Landau levels with both Rashba and Dresselhaus coupling

An electron in the continuum plane has H = ½π² + 0.4(σ_xπ_y − σ_yπ_x) + ½(σ_xπ_x − σ_yπ_y) − 0.05σ_z, with π = p + 0.25(−y, x) for a field B = 0.5, Pauli matrices σ and ħ = m = e = 1. With n the Landau index, the parity (−1)ⁿσ_z is conserved. Enclose E, the lowest Landau level of parity −1.

Bounds, including intermediate ones, are rounded outwards (lower ones down, upper ones up). Relative gaps and percentages come from the printed numbers.

The state (n, σ_z) has energy ½(n + ½) − 0.05σ_z. The Rashba term joins (n, ↑) to (n + 1, ↓), with the squared element 2·0.5·0.4²(n + 1) = 0.16(n + 1). The Dresselhaus term joins (n, ↓) to (n + 1, ↑), with 0.25(n + 1). The sector is a chain with energies aᵢ and bonds bᵢ from i to i + 1:
i | n, spin | aᵢ | bᵢ²
0 | 0, ↓ | 0.3 | 0.25
1 | 1, ↑ | 0.7 | 0.32
2 | 2, ↓ | 1.3 | 0.75
3 | 3, ↑ | 1.7 | 0.64
4 | 4, ↓ | 2.3 | 1.25
5 | 5, ↑ | 2.7 | 0.96
6 | 6, ↓ | 3.3 | 1.75
7 | 7, ↑ | 3.7 | 1.28
8 | 8, ↓ | 4.3 | 2.25
9 | 9, ↑ | 4.7 | 1.6

Completing the square on the lowering operator leaves 0.25 − 0.05 − 0.32 = −0.12 for ↑ and 0.25 + 0.05 − 0.5 = −0.2 for ↓, so H ≥ −0.2.

Cutting the chain gives upper bounds. For lower bounds, Cauchy–Schwarz trades each bond b of the tail for shifts −w and −b²/w of its two sites. If the tail then stays above ε, there are at most as many levels below ε as negative pivots dᵢ = aᵢ − ε − bᵢ²/dᵢ₊₁.

Keep 4 sites, with w alternating between 0.33 and 0.5 from b₃ on. Site 4 becomes 2.3 − 0.5 − 0.64/0.33 ≥ −0.140, and site 5 becomes 2.7 − 0.33 − 1.25/0.5 ≥ −0.130. Every two sites these rise by 0.030 and 0. At ε = −0.166:
  d₃ = 1.866 − 0.33 ≈ 1.536
  d₂ = 1.466 − 0.75/1.536 ≈ 0.9777
  d₁ = 0.866 − 0.32/0.9777 ≈ 0.5387
  d₀ = 0.466 − 0.25/0.5387 ≈ 0.0019
With no negative pivots, E ≥ −0.166. The plain cut at ε = −0.154 has
  d₃ = 1.854
  d₂ = 1.454 − 0.75/1.854 ≈ 1.0495
  d₁ = 0.854 − 0.32/1.0495 ≈ 0.5491
  d₀ = 0.454 − 0.25/0.5491 ≈ −0.0013
With one negative pivot, E ≤ −0.154.

Keep 8 sites, with w alternating between 0.33 and 0.5 from b₇ on. Site 8 becomes 4.3 − 0.5 − 1.28/0.33 ≥ −0.0787879, and site 9 becomes 4.7 − 0.33 − 2.25/0.5 ≥ −0.1300000. Every two sites these rise by 0.030 and 0. At ε = −0.1649113:
  d₇ = 3.8649113 − 0.33 ≈ 3.5349113
  d₆ = 3.4649113 − 1.75/3.5349113 ≈ 2.9698494
  d₅ = 2.8649113 − 0.96/2.9698494 ≈ 2.5416626
  d₄ = 2.4649113 − 1.25/2.5416626 ≈ 1.97310723
  d₃ = 1.8649113 − 0.64/1.97310723 ≈ 1.54054981
  d₂ = 1.4649113 − 0.75/1.54054981 ≈ 0.978072124
  d₁ = 0.8649113 − 0.32/0.978072124 ≈ 0.537737064
  d₀ = 0.4649113 − 0.25/0.537737064 ≈ 0.000000070
With no negative pivots, E ≥ −0.1649113. The plain cut at ε = −0.1649054 has
  d₇ = 3.8649054
  d₆ = 3.4649054 − 1.75/3.8649054 ≈ 3.01211295
  d₅ = 2.8649054 − 0.96/3.01211295 ≈ 2.54619225
  d₄ = 2.4649054 − 1.25/2.54619225 ≈ 1.9739762
  d₃ = 1.8649054 − 0.64/1.9739762 ≈ 1.5406867
  d₂ = 1.4649054 − 0.75/1.5406867 ≈ 0.97810948
  d₁ = 0.8649054 − 0.32/0.97810948 ≈ 0.53774366
  d₀ = 0.4649054 − 0.25/0.53774366 ≈ −0.00000013
With one negative pivot, E ≤ −0.1649054.

In exact arithmetic, with gaps relative to the cyclotron energy 0.5:
sites | first w | lower | upper | relative gap | seconds
1 | 0.5 | −0.21 | 0.31 | 1.0 | 0.03
2 | 0.34 | −0.18 | −0.03 | 0.30 | 0.03
3 | 0.5 | −0.167 | −0.120 | 0.094 | 0.04
4 | 0.33 | −0.166 | −0.154 | 0.024 | 0.04
5 | 0.5 | −0.1650 | −0.1624 | 0.0052 | 0.03
6 | 0.33 | −0.16492 | −0.16455 | 7.4e-4 | 0.04
8 | 0.33 | −0.1649113 | −0.1649054 | 1.2e-5 | 0.04
10 | 0.33 | −0.164911124 | −0.164911070 | 1.1e-7 | 0.03
12 | 0.33 | −0.16491112173 | −0.16491112141 | 6.4e-10 | 0.04

The eigenstate's weights on sites 0 to 7 are about 0.44180, 0.38197, 0.12777, 0.04038, 0.00664, 0.00128, 1.4e-4 and 1.9e-5 (uncertified). They give ⟨σ_z⟩ ≈ −0.153. Second-order perturbation theory from site 0 gives 0.3 − 0.25/0.4 ≈ −0.325, which is below the best lower bound by 32% of 0.5.

The first three levels of each parity:
parity | level | lower | upper
+1 | 1 | −0.14905 | −0.14904
+1 | 2 | 0.31962 | 0.31963
+1 | 3 | 0.79704 | 0.79705
−1 | 1 | −0.16492 | −0.16491
−1 | 2 | 0.35497 | 0.35498
−1 | 3 | 0.88875 | 0.88876
The ground level has parity −1, and the first gap lies between 0.01586 and 0.01588, against 0.1 without spin–orbit coupling.